Choosing moments to bound the energy of a seven-site cluster with nine bonds in the Hubbard model

The seven sites have one orbital each, and the nine bonds are 1–2–3–4, 6–7, 1–3, 1–4, 1–5, 1–6 and 2–4. The Hamiltonian is H = −t Σ hᵢⱼ + U Σ nᵢ↑nᵢ↓, where hᵢⱼ = Σσ (c†ᵢσ cⱼσ + h.c.) hops along a bond. Here t = 1 and U = 2, so energies are in units of t.

E₀ is the lowest energy of this finite lattice model with five electrons. Which of 12 families of constraints raise a lower bound on it most?

Bounds are rounded outwards (lower ones down, upper ones up), and in the table of candidates, shares between 1.5% and 2% are rounded down. Unless stated otherwise, gaps and percentages come from the printed numbers.

The one-electron levels are −3.1877, −1.1417, −0.3758, 0.7464, 1 (twice) and 1.9588, so five free electrons leave an open shell, with one in the orbital at −0.3758, at a total of −9.03. With the interaction, the best determinant found gives E₀ ≤ −7.4434, and a Lanczos vector of spin 1/2 over 735 determinants gives E₀ ≤ −7.7210. Their difference, 0.2776, serves as the correlation energy.

A ground state chosen with total Sᶻ = ½ makes the matrix ⟨A†B⟩ positive semidefinite for A, B in any list of operators, and has ⟨A†(Σnᵢ − 5)⟩ = ⟨A†(Sᶻ − ½)⟩ = 0, so the least ⟨H⟩ under these conditions is a lower bound. The first list has 1, cᵢσ, nᵢ, nᵢ↑nᵢ↓, cᵢ↑cᵢ↓, the spins Sᵢ and their adjoints. Operators that lead to an impossible sector are set to annihilate the state. Averaging over the six permutations of the sites that preserve H leaves 155 unknown moments, and the bound is −9.0346, which up to rounding is no better than dropping the interaction. No state has the optimal moments found. They make site 6 empty, single and double with probabilities p₀ = 0.000, p₁ = 1.000 and p₂ = 0.000, for which Cauchy–Schwarz limits √(⟨h₁₆⟩² + ⟨h₆₇⟩²) to √(8p₁)(√p₀ + √p₂) = 0.00, yet they have √(0.821² + 1.747²) = 1.93.

At site 2 the equations of motion are
  [c₂↑, H] = −c₁↑ − c₃↑ − c₄↑ + 2n₂↓c₂↑,
  [n₂↓c₂↑, H] = 2n₂↓c₂↑ − (n₂↓c₁↑ − S⁻₂c₁↓ + c†₁↓c₂↑c₂↓) − (n₂↓c₃↑ − S⁻₂c₃↓ + c†₃↓c₂↑c₂↓) − (n₂↓c₄↑ − S⁻₂c₄↓ + c†₄↓c₂↑c₂↓).
They suggest some of these 12 candidates, each taken together with adjoints, spin-rotated images and i ↔ j:
- Hubbard operators: nᵢ↓cᵢ↑ on the 7 sites
- bond hops: c†ᵢσ cⱼσ′ on the 9 bonds
- bond pairs: cᵢσ cⱼσ′ on the 9 bonds
- spin-dressed electrons: Sᶻᵢcⱼ↑ + S⁻ᵢcⱼ↓ on the 9 bonds
- charge-dressed electrons: nᵢcⱼ↑ on the 9 bonds
- pair-dressed holes: c†ⱼ↓cᵢ↑cᵢ↓ on the 9 bonds
- assisted hops: Σσ (nᵢ,−σ − ½)c†ᵢσ cⱼσ on the 9 bonds
- spin-dressed Hubbard operators: Sᶻᵢ(nⱼ↓ − ½)cⱼ↑ + S⁻ᵢ(nⱼ↑ − ½)cⱼ↓ on the 9 bonds
- distant hops: c†ᵢσ cₖσ′ on the 8 pairs i, k two bonds apart
- distant pairs: cᵢσ cₖσ′ on the 8 pairs i, k two bonds apart
- three-site operators: the spin-½ parts of c†cc, one factor per site, on the 12 connected triples
- three-site density matrices: ρ ⪰ 0 on the 12 connected triples

Each round tries every candidate left. The table gives the share of the remaining gap that it closes, and the best is kept. A row ends when its family is kept. We stop after four rounds. Figures for sets whose bounds aren't printed use unrounded values.

candidate | round 1 | round 2 | round 3 | round 4
Hubbard operators | 89%
bond hops | 87% | 48% | 22% | 11%
bond pairs | 40% | 2% | 0.4% | 4%
spin-dressed electrons | <0.1% | 80%
charge-dressed electrons | 44% | 65% | 65% | 74%
pair-dressed holes | 70% | 51% | 42% | 50%
assisted hops | 62% | 31% | 24% | 9%
spin-dressed Hubbard operators | <0.1% | 45% | 62% | 57%
distant hops | 1.7% | 0% | 2% | 1%
distant pairs | 0.2% | 0% | 1.7% | 0.2%
three-site operators | 5% | 38% | 75%
three-site density matrices | 85% | 72% | 74% | 68%

round | added | moments | largest block | seconds for the kept set | E₀ ≥ | gap/correlation energy
1 | Hubbard operators | 219 | 17 | 0.09 | −7.8683 | 53%
2 | spin-dressed electrons | 426 | 25 | 0.2 | −7.7500 | 10%
3 | three-site operators | 1654 | 73 | 6.7 | −7.7283 | 2.6%
4 | charge-dressed electrons | 1886 | 86 | 11 | −7.7229 | 0.68%

The spin-dressed electrons work together with the Hubbard operators: they raise the bound by under 0.001 in round 1, but by 0.1183 in round 2. Once the Hubbard operators are in, the gain from bond hops falls from 1.140 to 0.071. Leaving one family out of the final set multiplies its gap by 14 (Hubbard operators), 8.3 (spin-dressed electrons), 5.4 (three-site operators) and 3.8 (charge-dressed electrons).

Here are some uncertified moments of the optima found, beside the symmetry-averaged trial state's. Spin correlations are left out where the energy needn't fix them yet.

moment | round 1 | round 2 | round 4 | trial state
⟨n₁⟩ | 0.729 | 0.697 | 0.687 | 0.686
⟨n₂⟩ | 0.561 | 0.551 | 0.549 | 0.549
⟨n₅⟩ | 0.861 | 0.842 | 0.843 | 0.843
⟨n₆⟩ | 0.882 | 0.940 | 0.950 | 0.951
⟨n₇⟩ | 0.845 | 0.870 | 0.873 | 0.873
⟨n₁↑n₁↓⟩ | 0.078 | 0.092 | 0.092 | 0.092
⟨n₂↑n₂↓⟩ | 0.046 | 0.049 | 0.051 | 0.051
⟨n₅↑n₅↓⟩ | 0.018 | 0.020 | 0.019 | 0.020
⟨n₆↑n₆↓⟩ | 0.103 | 0.140 | 0.147 | 0.148
⟨n₇↑n₇↓⟩ | 0.060 | 0.089 | 0.094 | 0.095
⟨h₁₂⟩ | 0.722 | 0.743 | 0.750 | 0.751
⟨h₁₅⟩ | 0.929 | 0.852 | 0.834 | 0.831
⟨h₁₆⟩ | 0.793 | 0.822 | 0.800 | 0.797
⟨h₂₃⟩ | 1.084 | 1.080 | 1.079 | 1.079
⟨h₆₇⟩ | 1.523 | 1.586 | 1.613 | 1.619
⟨S₁·S₂⟩ | – | −0.060 | −0.059 | −0.059
⟨S₁·S₅⟩ | – | −0.076 | −0.069 | −0.067
⟨S₁·S₆⟩ | – | −0.079 | −0.072 | −0.071
⟨S₂·S₃⟩ | – | −0.130 | −0.130 | −0.129

The mean occupations per one-electron orbital, each rounded on its own, are:

level | round 1 | round 2 | round 4 | trial state
−3.1877 | 1.988 | 1.979 | 1.977 | 1.977
−1.1417 | 1.805 | 1.902 | 1.915 | 1.916
−0.3758 | 1.059 | 0.992 | 0.985 | 0.985
0.7464 | 0.100 | 0.086 | 0.080 | 0.080
1.0000 | 0.019 | 0.011 | 0.010 | 0.010
1.9588 | 0.010 | 0.020 | 0.023 | 0.023

With the multipliers checked in interval arithmetic, the families kept give −7.7229 ≤ E₀ ≤ −7.7210. For other values of U, here is the bracket with the first list and Hubbard operators, and the share of it that one more family closes.

U | −8 | −2 | 1 | 4 | 8 | 16
E₀ ≤ | −20.521 | −11.064 | −8.298 | −6.920 | −6.078 | −5.415
E₀ ≥ | −21.515 | −11.302 | −8.345 | −7.267 | −6.615 | −6.035
bond hops | 32% | 56% | 42% | 49% | 41% | 32%
bond pairs | 0% | 0% | 0% | 13% | 10% | 5%
spin-dressed electrons | 34% | 54% | 77% | 83% | 83% | 82%
charge-dressed electrons | 46% | 71% | 70% | 62% | 61% | 63%
pair-dressed holes | 51% | 63% | 54% | 43% | 26% | 14%
assisted hops | 23% | 12% | 14% | 41% | 54% | 70%
spin-dressed Hubbard operators | 14% | 17% | 44% | 47% | 54% | 61%
distant hops | 0% | 0% | 0% | 0% | 0% | 0%
distant pairs | 0% | 0% | 0% | 0% | 0% | 0%
three-site operators | 13% | 40% | 47% | 26% | 21% | 18%
three-site density matrices | 81% | 73% | 66% | 78% | 84% | 90%